The best order of 7 unequal ions in a linear harmonic trap

7 classical particles move on the x axis: 1 of kind A (charge q = 1, trap energy 0.5x²), 2 of kind B (charge q = 1, trap energy x²), 3 of kind C (charge q = 2, trap energy 1.5x²) and 1 of kind D (charge q = 3, trap energy x²). A pair at distance r adds qq′/r. Find the order in the ground state, and enclose its energy E₀.

Bounds, including the cost of other orders, are rounded outwards (lower ones down, upper ones up), and the closest rival's energy down and its slack up. Percentages come from the printed bounds.

Clusters first. Write each trap energy as kx²/2. The k total 16, so Lagrange's identity bounds the trap energy below by Σ_pairs kk′r²/32, and each pair can be minimized alone.
pair | number | energy | best r | minimum
AB | 2 | (1/16)r² + 1/r | 2 | 0.7500
AC | 3 | (3/32)r² + 2/r | 2.201 | 1.3628
AD | 1 | (1/16)r² + 3/r | 2.884 | 1.5601
BB | 1 | (1/8)r² + 1/r | 1.587 | 0.9449
BC | 6 | (3/16)r² + 2/r | 1.747 | 1.7171
BD | 2 | (1/8)r² + 3/r | 2.289 | 1.9656
CC | 3 | (9/32)r² + 4/r | 1.923 | 3.1201
CD | 3 | (3/16)r² + 6/r | 2.52 | 3.5717
So E₀ ≥ 42.40. The sum of a triple's three such pair energies has the minimum (certified as below) ABB 2.634 (×1), ABC 4.070 (×6), ABD 4.427 (×2), ACC 6.282 (×3), ACD 6.796 (×3), BBC 4.825 (×3), BBD 5.209 (×1), CBC 7.143 (×6), CBD 7.657 (×6), CCC 10.444 (×1), CCD 11.057 (×3). Each pair lies in 5 triples, and dividing the total by 5 gives E₀ ≥ 45.44. The 35 clusters of 4, divided by 10, give 47.96. The 21 clusters of 5, divided by 10, give 50.05.

In a fixed order each pair energy is convex in x′ − x, so it lies above its tangent at trial positions, a constant force qq′/r². The particles then decouple. With G the net force on one from the others, minimizing kx²/2 − Gx gives E ≥ E_trial − Σ (kx − G)²/(2k) for that whole order. Take ACCBBCD at −2.71, −1.64, −0.71, −0.03, 0.49, 1.22, 2.61. For each later particle, a row gives the distance, the pair energy and the force on that particle.
A₁ | 1.07, 1.8692, 1.747 | 2, 1, 0.5 | 2.68, 0.3731, 0.139 | 3.2, 0.3125, 0.098 | 3.93, 0.5089, 0.129 | 5.32, 0.5639, 0.106
C₂ | 0.93, 4.3011, 4.625 | 1.61, 1.2422, 0.772 | 2.13, 0.939, 0.441 | 2.86, 1.3986, 0.489 | 4.25, 1.4118, 0.332
C₃ | 0.68, 2.9412, 4.325 | 1.2, 1.6667, 1.389 | 1.93, 2.0725, 1.074 | 3.32, 1.8072, 0.544
B₄ | 0.52, 1.9231, 3.698 | 1.25, 1.6, 1.28 | 2.64, 1.1364, 0.43
B₅ | 0.73, 2.7397, 3.753 | 2.12, 1.4151, 0.667
C₆ | 1.39, 4.3165, 3.105
particle | G | kx | slack
A₁ | −2.719 | −2.71 | 4.1×10⁻⁵
C₂ | −4.912 | −4.92 | 1.1×10⁻⁵
C₃ | −2.207 | −2.13 | 0.00099
B₄ | −0.172 | −0.06 | 0.0031
B₅ | 1.206 | 0.98 | 0.013
C₆ | 3.62 | 3.66 | 0.00027
D₇ | 5.184 | 5.22 | 0.00032
The rows' pair energies sum to 4.6276 + 9.2927 + 8.4876 + 4.6595 + 4.1548 + 4.3165, and the trap adds 17.7483. The minimum for ACCBBCD is therefore in [53.269, 53.287].

trial for ACCBBCD | lower | upper | gap/E₀
equal spacing 0.9 from −2.8, matched to the equilibrium | 33 | 57 | 45%
equilibrium rounded to 0.1 | 52.99 | 53.32 | 0.62%
equilibrium rounded to 0.01 | 53.269 | 53.287 | 0.034%
equilibrium rounded to 0.001 | 53.285840 | 53.285913 | 0.00014%
Measured from the final upper bound, the cluster bounds leave 20%, 15%, 10% and 6.1%.

The closest rival, ACBCBCD, taken at −2.7, −1.63, −0.87, −0.19, 0.49, 1.23, 2.62, has the unbalanced forces 0.003, −0.021, −0.065, 0.073, 0.116, −0.087, −0.029, so it can't go below its energy less its slack, 53.386 − 0.007 = 53.379. Certifying all 210 orders (up to reflection) at their equilibria, in interval arithmetic, took 0.2 s. The table has the lowest 14 and the highest two.
rank | order | spacings | E, at least
1 | ACCBBCD | 1.07, 0.93, 0.68, 0.53, 0.72, 1.39 | 53.285907
2 | ACBCBCD | 1.07, 0.76, 0.68, 0.68, 0.73, 1.39 | 53.385
3 | ACBBCCD | 1.07, 0.75, 0.53, 0.67, 0.90, 1.39 | 53.423
4 | ACCBCBD | 1.07, 0.93, 0.69, 0.69, 0.74, 1.19 | 53.489
5 | ACCCBBD | 1.07, 0.93, 0.86, 0.68, 0.58, 1.18 | 53.626
6 | ACBCCBD | 1.07, 0.76, 0.69, 0.85, 0.74, 1.19 | 53.628
7 | ABCBCCD | 0.88, 0.75, 0.70, 0.68, 0.90, 1.39 | 53.814
8 | ABCCBCD | 0.88, 0.75, 0.86, 0.68, 0.73, 1.39 | 53.816
9 | ABCCCBD | 0.88, 0.75, 0.87, 0.86, 0.74, 1.19 | 54.066
10 | ABBCCCD | 0.88, 0.59, 0.68, 0.85, 0.91, 1.39 | 54.097
11 | CCBBCAD | 0.99, 0.69, 0.52, 0.69, 0.81, 1.10 | 54.50
12 | CCBCBAD | 0.99, 0.70, 0.67, 0.69, 0.65, 1.09 | 54.62
13 | CCCBBAD | 0.99, 0.87, 0.67, 0.54, 0.64, 1.09 | 54.67
14 | CBCBCAD | 0.81, 0.69, 0.68, 0.70, 0.81, 1.10 | 54.70
209 | BCCADCB | 0.78, 0.86, 0.66, 0.79, 0.95, 0.77 | 62.50
210 | BCADCCB | 0.76, 0.67, 0.78, 0.95, 0.86, 0.78 | 62.67
The first equilibrium's energy is at most 53.285908. So 53.285907 ≤ E₀ ≤ 53.285908, and the ground state is ACCBBCD. Any inequivalent order costs at least 0.099 more, about 0.19% of E₀.